Four electrons in a lattice of five wells, in one dimension

Four electrons (ħ = m = 1) move in the continuum between hard walls at x = ±5, in the potential v(x) = −cos(πx). They have the softened Coulomb repulsion w(r) = 2/√(r² + 0.25). E is the lowest singlet, and E′ the lowest triplet.

Bounds, including those on w, one-electron levels and Onsager's cost, are rounded outwards (lower ones down, upper ones up). Gaps come from the printed numbers.

The lowest one-electron levels are:
orbital | free wavenumber | energy to first order in v | certified at least
1 | (1/10)π | 0.049 + 0 | −0.055
2 | (1/5)π | 0.197 + 0 | 0.080
3 | (3/10)π | 0.444 + 0 | 0.294
4 | (2/5)π | 0.790 + 0 | 0.554
5 | (1/2)π | 1.234 − 0.500 | 0.709
Dropping w gives E ≥ −2 × 0.055 + 2 × 0.080 = 0.050, and w ≥ w(10) ≥ 0.199 for each of six pairs raises that to 1.244.

Onsager: w is positive definite, so the four electrons with countercharges 0.6, 0.8, 0.8 and 0.6 at −4, −1.75, 1.75 and 4 have energy ≥ 0, self-terms included. In place of their repulsion, v gains 0.6w(|x + 4|) + 0.8w(|x + 1.75|) + 0.8w(|x − 1.75|) + 0.6w(|x − 4|), at a cost of ½(4 + 0.6² + 0.8² + 0.8² + 0.6²)w(0) + 0.96w(2.25) + 0.64w(3.5) + 0.96w(5.75) + 0.36w(8) ≤ 13.618. The new levels give E ≥ 2 × 2.679 + 2 × 3.387 − 13.618 = −1.486, worse than dropping w.

A preliminary trial state gives E ≤ 4.63. Bazley's inequality w ≥ P[P(w + c)⁻¹P]⁻¹P − c holds for any projection P and shift c > 0. If P keeps the orbital products with energy under the cutoff 4.63 + 6c, all others stay at or above 4.63, and a finite matrix gives the bound. Projected singly, the pairs in the orbitals (1,1,2,2), even or odd under exchange, would trade means for harmonic means:
pair | number | ⟨w⟩ | 1/⟨1/(w + 0.3)⟩ − 0.3
(1,1) even | 1 | 1.483 | 1.014
(1,2) odd | 3 | 1.187 − 0.564 ≈ 0.623 | 0.545
(1,2) even | 1 | 1.187 + 0.564 ≈ 1.751 | 1.259
(2,2) even | 1 | 1.308 | 0.748
First order is about 0.050 + 1.483 + 3 × 0.623 + 1.751 + 1.308 ≈ 6.461. The cutoff 6.43 keeps 351 singlets and gives 4.601. The best trial state's main configurations in the first eight orbitals have these uncertified weights.
orbitals | energy | in that matrix's lowest state | in the best trial state
(1,1,2,2) | −2 × 0.055 + 2 × 0.080 = 0.050 | 0.2164 | 0.2145
(1,2,2,3) | −0.055 + 2 × 0.080 + 0.294 = 0.399 | 0.1392 | 0.1383
(1,1,2,4) | −2 × 0.055 + 0.080 + 0.554 = 0.524 | 0.1332 | 0.1323
(1,2,3,4) | −0.055 + 0.080 + 0.294 + 0.554 = 0.873 | 0.0660 | 0.0660
(1,2,2,5) | −0.055 + 2 × 0.080 + 0.709 = 0.814 | 0.0628 | 0.0624
(1,2,4,5) | −0.055 + 0.080 + 0.554 + 0.709 = 1.288 | 0.0608 | 0.0615
(1,1,3,5) | −2 × 0.055 + 0.294 + 0.709 = 0.893 | 0.0476 | 0.0478
all others | – | 0.2740 | 0.2772

Rayleigh–Ritz gives upper bounds, and gaps are relative to w's effect, 4.55.
c | cutoff | states | lower | upper | gap | time
0.3 | 6.43 | 351 | 4.6010 | 4.6048 | 0.084% | 0.11 s
1 | 10.63 | 979 | 4.60316 | 4.60380 | 0.014% | 0.52 s
At the fixed cutoff 6.43, c = 0.015 gives 4.6002, c = 0.15 gives 4.6006, c = 0.3 gives 4.6010 and c = 0.33 gives only the omitted states' 6.43 − 6 × 0.33 = 4.45. Altogether 4.60316 ≤ E ≤ 4.60380.

The same method encloses the other states.
state | bound without w | main orbitals and weight | lower | upper | minus E
lowest triplet | 0.264 | (1,1,2,3), 24% | 4.63967 | 4.64055 | [0.03587, 0.03739]
lowest quintet | 0.873 | (1,2,3,4), 72% | 4.70430 | 4.70460 | [0.10050, 0.10144]
The ratio of the quintet's excitation energy to the triplet's lies in [2.68, 2.83].

Other repulsions give:
w | E | E′ − E
0.2/√(r² + 0.25) | [0.6571, 0.6584] | [0.16825, 0.17046]
0.5/√(r² + 0.25) | [1.4564, 1.4591] | [0.1191, 0.1241]
1/√(r² + 0.25) | [2.6046, 2.6071] | [0.0723, 0.0791]
3/√(r² + 0.25) | [6.4526, 6.4539] | [0.0173, 0.0216]